Is the CCSD density matrix that of any state? Chlorine nitrate (NClO₃) with N–O3 at 2.3 Å, (8e, 7o)

The model geometry is planar Cs, with these bond lengths in Å: Cl–O1 1.69; N–O1 1.44; N–O2 1.17; N–O3 1.17. Angles: O2–N–O1 110°, O3–N–O1 116°, Cl–O1–N 116°. Dihedral: O2–N–O1–Cl 180°. From there N–O3 is set to 2.3 Å, the pieces moving rigidly. H is the Coulomb Hamiltonian of 8 electrons in the 7 natural orbitals of a ¹A′ CASSCF/6-31G solution, with 20 inner orbitals (17 a′, 3 a″) kept full. This finite model is defined by its integrals in double precision, and its lower bounds say nothing about the continuum.

Orbitals (Cs labels; main atomic weights):
1 (a′): mixed; O2 2p 78%, N 2p 10%
2 (a′): σ(N–O1); O1 2p 54%, N 2p 33%
3 (a″): π(N–O2); O2 2p 59%, N 2p 40%
4 (a″): O3 2pπ
5 (a′): O3 2p
6 (a″): π*(N–O2); N 2p 55%, O2 2p 40%
7 (a′): σ*(N–O1); N 2p 46%, O1 2p 29%

The determinant Φ with occupations |2222000⟩ lies at −737.9794 hartree. E is H's lowest singlet eigenvalue, in millihartree (mEh) from there, and −E will be called the correlation energy. Which positivity conditions do the CCSD moments break, and does that take the CCSD energy below E?

Energy bounds are rounded outwards (lower ones down, upper ones up), and the Hartree–Fock, MP2, CCSD and CCSD(T) energies towards E. The bounds' gaps, and the percentages that follow, come from the printed numbers.

⟨H⟩ is linear in the one- and two-electron density matrices (the moments), so its minimum under conditions that every state obeys is a lower bound, here certified in interval arithmetic. The minimizing moments are called the optimum. With annihilators a, occupations n = a†a and their total N, ⟨B†B⟩ ≥ 0 for any linear combination B of monomials aa (D), a†a† (Q) or a†a (G). For aaa (T1) or a†aa (T2), the three-electron terms cancel in ⟨B†B + BB†⟩ ≥ 0. The moments are spin-invariant, and obey the sum rules ⟨X(N − 8)⟩ = ⟨XS_z⟩ = 0 for X = 1 or a†a.

Full CI (254 ¹A′ functions) gives a state Ψ with the leading weights |2222000⟩ 0.642, |2220200⟩ 0.273, |2202020⟩ 0.032, |2022002⟩ 0.016, |2200220⟩ 0.013, |1212011⟩ 0.0079. Another singlet lies only about 4.0 mEh higher, so an optimum may resemble a mixture of states more than Ψ. Ψ proves E ≤ −127.182 and is numerically exact, so a lower bound's gap to that is its own slack. MP2, CCSD (iterated from the CISD amplitudes) and CCSD(T) are floating-point values for the same H, on the restricted Hartree–Fock solution that Φ relaxes to. Its HOMO–LUMO gap is 0.62 hartree. In mEh from Φ, it lies at −0.775, MP2 at −69.720, CCSD at −124.819 and CCSD(T) at −126.748.

The CCSD moments are symmetrized matrix elements between its left (Λ) and right states. They obey the sum rules and give its energy, but since the two states differ, squares need not be positive. Like the optima, they are uncertified. In this selection, n with no arrow counts both spins, and S is an orbital's spin.
rounded mean of | Ψ | CCSD | DQG+T1+T2 | DQG
n₁ | 1.983 | 1.988 | 1.981 | 1.948
n₂ | 1.950 | 1.952 | 1.947 | 1.909
n₃ | 1.894 | 1.896 | 1.893 | 1.885
n₄ | 1.404 | 1.410 | 1.400 | 1.399
n₅ | 0.596 | 0.591 | 0.602 | 0.631
n₆ | 0.108 | 0.106 | 0.111 | 0.157
n₇ | 0.064 | 0.058 | 0.066 | 0.071
a†₅↑a†₅↓a₄↓a₄↑ | −0.456 | −0.456 | −0.452 | −0.410
a†₆↑a†₆↓a₃↓a₃↑ | −0.207 | −0.211 | −0.206 | −0.202
a†₇↑a†₇↓a₂↓a₂↑ | −0.151 | −0.150 | −0.152 | −0.170
S₁·S₇ | −0.008 | −0.006 | −0.008 | −0.008
S₃·S₆ | −0.008 | −0.006 | −0.008 | −0.010

An eigenvalue is the least value of a condition's mean square over B with coefficients of norm 1. For the CCSD moments:
condition | eigenvalue | its operator B
D | −0.00030 | 0.58 a₇↓a₅↑ − 0.58 a₇↑a₅↓ − 0.40 a₅↓a₅↑ − 0.29 a₇↓a₇↑ − 0.26 a₄↓a₄↑ + …
Q | −0.00037 | 0.55 a†₃↑a†₃↓ − 0.49 a†₃↑a†₄↓ + 0.49 a†₃↓a†₄↑ + 0.37 a†₄↑a†₄↓ + 0.24 a†₅↑a†₅↓ + …
G | −0.00037 | 0.38 a†₄↑a₅↑ − 0.38 a†₄↓a₅↓ + 0.29 a†₁↑a₆↑ − 0.29 a†₁↓a₆↓ + 0.28 a†₂↑a₆↑ + …
T1 | −0.00014 | 0.73 a₆↓a₆↑a₁↑ − 0.35 a₇↓a₇↑a₁↑ − 0.30 a₇↑a₅↑a₂↓ − 0.21 a₆↑a₅↓a₃↑ + 0.18 a₇↓a₇↑a₂↑ + …
T2 | −0.013 | 0.58 a†₄↓a₅↓a₅↑ − 0.46 n₅↓a₄↑ − 0.46 n₅↑a₄↑ + 0.37 n₄↓a₄↑ − 0.16 n₇↑a₄↑ + …

CCSD violates D, for example on orbitals 4 [O3 2pπ], 5 [O3 2p] and 7 [σ*(N–O1)]. Take B₁ = a₄↓a₄↑, B₂ = a₅↓a₅↑ and B₃ = a₇↓a₅↑.
rounded mean of | Ψ | CCSD
B₁†B₁ = n₄↑n₄↓ | 0.70145 | 0.70453
B₂†B₂ = n₅↑n₅↓ | 0.29734 | 0.29498
B₃†B₃ = n₅↑n₇↓ | 0.00959 | 0.00002
B₁†B₂ = a†₄↑a†₄↓a₅↓a₅↑ | −0.45645 | −0.45578
B₁†B₃ = a†₄↑a†₄↓a₇↓a₅↑ | 0.00198 | 0.00260
B₂†B₃ = n₅↑a†₅↓a₇↓ | −0.00089 | −0.00144
For B = 2B₁ + 3B₂ − 4B₃, the last column gives ⟨B†B⟩ = 4×0.70453 + 9×0.29498 + 16×0.00002 − 12×0.45578 − 16×0.00260 + 24×0.00144 = −0.00314, against 0.14758 in Ψ.

CCSD violates Q, for example on orbitals 3 [π(N–O2)], 4 [O3 2pπ] and 6 [π*(N–O2)]. Take B₁ = a†₆↑a†₆↓, B₂ = a†₃↑a†₃↓ and B₃ = a†₃↑a†₄↓.
rounded mean of | Ψ | CCSD
B₁†B₁ = (1−n₆↑)(1−n₆↓) = 1 − n₆↑ − n₆↓ + n₆↑n₆↓ | 0.93939 | 0.94192
B₂†B₂ = (1−n₃↑)(1−n₃↓) = 1 − n₃↑ − n₃↓ + n₃↑n₃↓ | 0.04691 | 0.04743
B₃†B₃ = (1−n₃↑)(1−n₄↓) = 1 − n₃↑ − n₄↓ + n₃↑n₄↓ | 0.01558 | 0.00007
B₁†B₂ = a₆↓a₆↑a†₃↑a†₃↓ = a†₃↑a†₃↓a₆↓a₆↑ | −0.20745 | −0.21137
B₁†B₃ = a₆↓a₆↑a†₃↑a†₄↓ = a†₃↑a†₄↓a₆↓a₆↑ | −0.00486 | −0.00525
B₂†B₃ = −(1 − n₃↑)a†₄↓a₃↓ | 0.00103 | 0.00136
For B = 2B₁ + 9B₂ − 8B₃, the last column gives ⟨B†B⟩ = 4×0.94192 + 81×0.04743 + 64×0.00007 − 36×0.21137 + 32×0.00525 − 144×0.00136 = −0.02317, against 1.09339 in Ψ.

CCSD violates G, for example on orbitals 2 [σ(N–O1)], 4 [O3 2pπ], 5 [O3 2p] and 6 [π*(N–O2)]. Take B₁ = a†₅↑a₄↓, B₂ = a†₄↑a₅↓ and B₃ = a†₂↑a₆↓.
rounded mean of | Ψ | CCSD
B₁†B₁ = n₄↓(1−n₅↑) = n₄↓ − n₄↓n₅↑ | 0.70162 | 0.70457
B₂†B₂ = (1−n₄↑)n₅↓ = n₅↓ − n₄↑n₅↓ | 0.29769 | 0.29508
B₃†B₃ = (1−n₂↑)n₆↓ = n₆↓ − n₂↑n₆↓ | 0.00144 | 0.00017
B₁†B₂ = a†₄↓a₅↑a†₄↑a₅↓ = −a†₄↑a†₄↓a₅↓a₅↑ | 0.45645 | 0.45578
B₁†B₃ = a†₄↓a₅↑a†₂↑a₆↓ = −a†₂↑a†₄↓a₆↓a₅↑ | −0.00962 | −0.00637
B₂†B₃ = a†₅↓a₄↑a†₂↑a₆↓ = −a†₂↑a†₅↓a₆↓a₄↑ | −0.00637 | −0.00446
For B = 5B₁ − 8B₂ − 10B₃, the last column gives ⟨B†B⟩ = 25×0.70457 + 64×0.29508 + 100×0.00017 − 80×0.45578 + 100×0.00637 − 160×0.00446 = −0.02263, against 0.16346 in Ψ.

CCSD violates T1, for example on orbitals 1 [mixed], 2 [σ(N–O1)], 3 [π(N–O2)], 5 [O3 2p], 6 [π*(N–O2)] and 7 [σ*(N–O1)]. Take B₁ = a₃↑a₂↑a₁↑, B₂ = a₆↑a₅↑a₂↑, B₃ = a₇↑a₆↑a₂↑ and B₄ = a₇↑a₆↑a₁↑ (braces are anticommutators).
rounded mean of | Ψ | CCSD
{B₁†, B₁} = n₁↑n₂↑n₃↑ + (1−n₁↑)(1−n₂↑)(1−n₃↑) = 1 − n₁↑ − n₂↑ − n₃↑ + n₁↑n₂↑ + n₁↑n₃↑ + n₂↑n₃↑ | 0.917585 | 0.919218
{B₂†, B₂} = n₂↑n₅↑n₆↑ + (1−n₂↑)(1−n₅↑)(1−n₆↑) | 0.031675 | 0.023497
{B₃†, B₃} = n₂↑n₆↑n₇↑ + (1−n₂↑)(1−n₆↑)(1−n₇↑) | 0.002723 | 0.001496
{B₄†, B₄} = n₁↑n₆↑n₇↑ + (1−n₁↑)(1−n₆↑)(1−n₇↑) | 0.001381 | 0.000091
{B₁†, B₂} = −[n₂↑ + (1−n₂↑)]a†₁↑a†₃↑a₆↑a₅↑ = −a†₁↑a†₃↑a₆↑a₅↑ | −0.002069 | −0.001765
{B₁†, B₃} = −[n₂↑ + (1−n₂↑)]a†₁↑a†₃↑a₇↑a₆↑ = −a†₁↑a†₃↑a₇↑a₆↑ | −0.041103 | −0.035352
{B₁†, B₄} = [n₁↑ + (1−n₁↑)]a†₂↑a†₃↑a₇↑a₆↑ = a†₂↑a†₃↑a₇↑a₆↑ | 0.006473 | 0.005140
{B₂†, B₃} = −[n₂↑n₆↑ − (1−n₂↑)(1−n₆↑)]a†₅↑a₇↑ = (1 − n₂↑ − n₆↑)a†₅↑a₇↑ | 0.001265 | 0.001417
{B₂†, B₄} = −[n₆↑ + (1−n₆↑)]a†₂↑a†₅↑a₇↑a₁↑ = −a†₂↑a†₅↑a₇↑a₁↑ | −0.000253 | −0.000284
{B₃†, B₄} = [n₆↑n₇↑ − (1−n₆↑)(1−n₇↑)]a†₂↑a₁↑ = −(1 − n₆↑ − n₇↑)a†₂↑a₁↑ | −0.000113 | −0.000146
For B = 2B₁ − 3B₂ + 43B₃ − 43B₄, the last column gives ⟨B†B + BB†⟩ = 4×0.919218 + 9×0.023497 + 1849×0.001496 + 1849×0.000091 + 12×0.001765 − 172×0.035352 − 172×0.005140 − 258×0.001417 − 258×0.000284 + 3698×0.000146 = −0.019686, against 3.411697 in Ψ.

CCSD violates T2, for example on orbitals 3 [π(N–O2)], 4 [O3 2pπ] and 5 [O3 2p]. Take B₁ = a†₄↓a₅↓a₅↑, B₂ = n₃↑a₄↑ and B₃ = n₅↓a₄↑, with {B₁†, B₂} = 0.
rounded mean of | Ψ | CCSD
{B₁†, B₁} = (1−n₄↓)n₅↑n₅↓ + n₄↓(1−n₅↑)(1−n₅↓) = n₄↓ − n₄↓n₅↑ − n₄↓n₅↓ + n₅↑n₅↓ | 0.9985 | 0.9993
{B₂†, B₂} = n₃↑n₄↑ + n₃↑(1−n₄↑) | 0.9470 | 0.9478
{B₃†, B₃} = n₄↑n₅↓ + (1−n₄↑)n₅↓ | 0.2980 | 0.2953
{B₁†, B₃} = a†₅↓a₅↓a₄↑a†₅↑a†₅↓a₄↓ = −a†₅↑a†₅↓a₄↓a₄↑ | 0.4565 | 0.4558
{B₂†, B₃} = n₃↑n₄↑n₅↓ + n₃↑(1−n₄↑)n₅↓ = n₃↑n₅↓ | 0.2824 | 0.2953
For B = 3B₁ + 2B₂ − 7B₃, the last column gives ⟨B†B + BB†⟩ = 9×0.9993 + 4×0.9478 + 49×0.2953 − 42×0.4558 − 28×0.2953 = −0.1574, against 0.2963 in Ψ.

The lower bounds L are:
conditions | L | gap over −E | seconds
DQ | −1010.806 | 695% | 0.05
DQG | −140.820 | 11% | 0.08
DQG+T1 | −130.885 | 2.9% | 0.2
DQG+T1+T2 | −127.745 | 0.44% | 1.3
Each comes with an identity ⟨H⟩ − L = a sum of squares, which holds for any moments that obey the sum rules. Split by condition, the certificates found give, in mEh:
certificate | moments | D | Q | G | T1 | T2 | rounding | ⟨H⟩ − L
DQ | Ψ | 146.115 | 737.509 | – | – | – | 0.000 | 883.624
DQ | CCSD | 145.635 | 740.351 | – | – | – | 0.001 | 885.987
DQG | Ψ | 1.293 | 1.963 | 10.381 | – | – | 0.001 | 13.638
DQG | CCSD | 1.573 | 2.178 | 12.249 | – | – | 0.001 | 16.001
DQG+T1 | Ψ | 0.000 | 0.354 | 1.784 | 1.564 | – | 0.001 | 3.703
DQG+T1 | CCSD | 0.000 | 0.541 | 3.525 | 2.000 | – | 0.000 | 6.066
DQG+T1+T2 | Ψ | 0.000 | 0.037 | 0.063 | 0.013 | 0.449 | 0.001 | 0.563
DQG+T1+T2 | CCSD | 0.000 | 0.255 | 0.137 | 0.056 | 2.478 | 0.000 | 2.926

CCSD is at least 2.363 mEh above E (about 1.9% of −E), although no state has its moments. CCSD(T) is at least 0.434 mEh above E (about 0.34% of −E). MP2 is at least 57.462 mEh above E (about 45% of −E).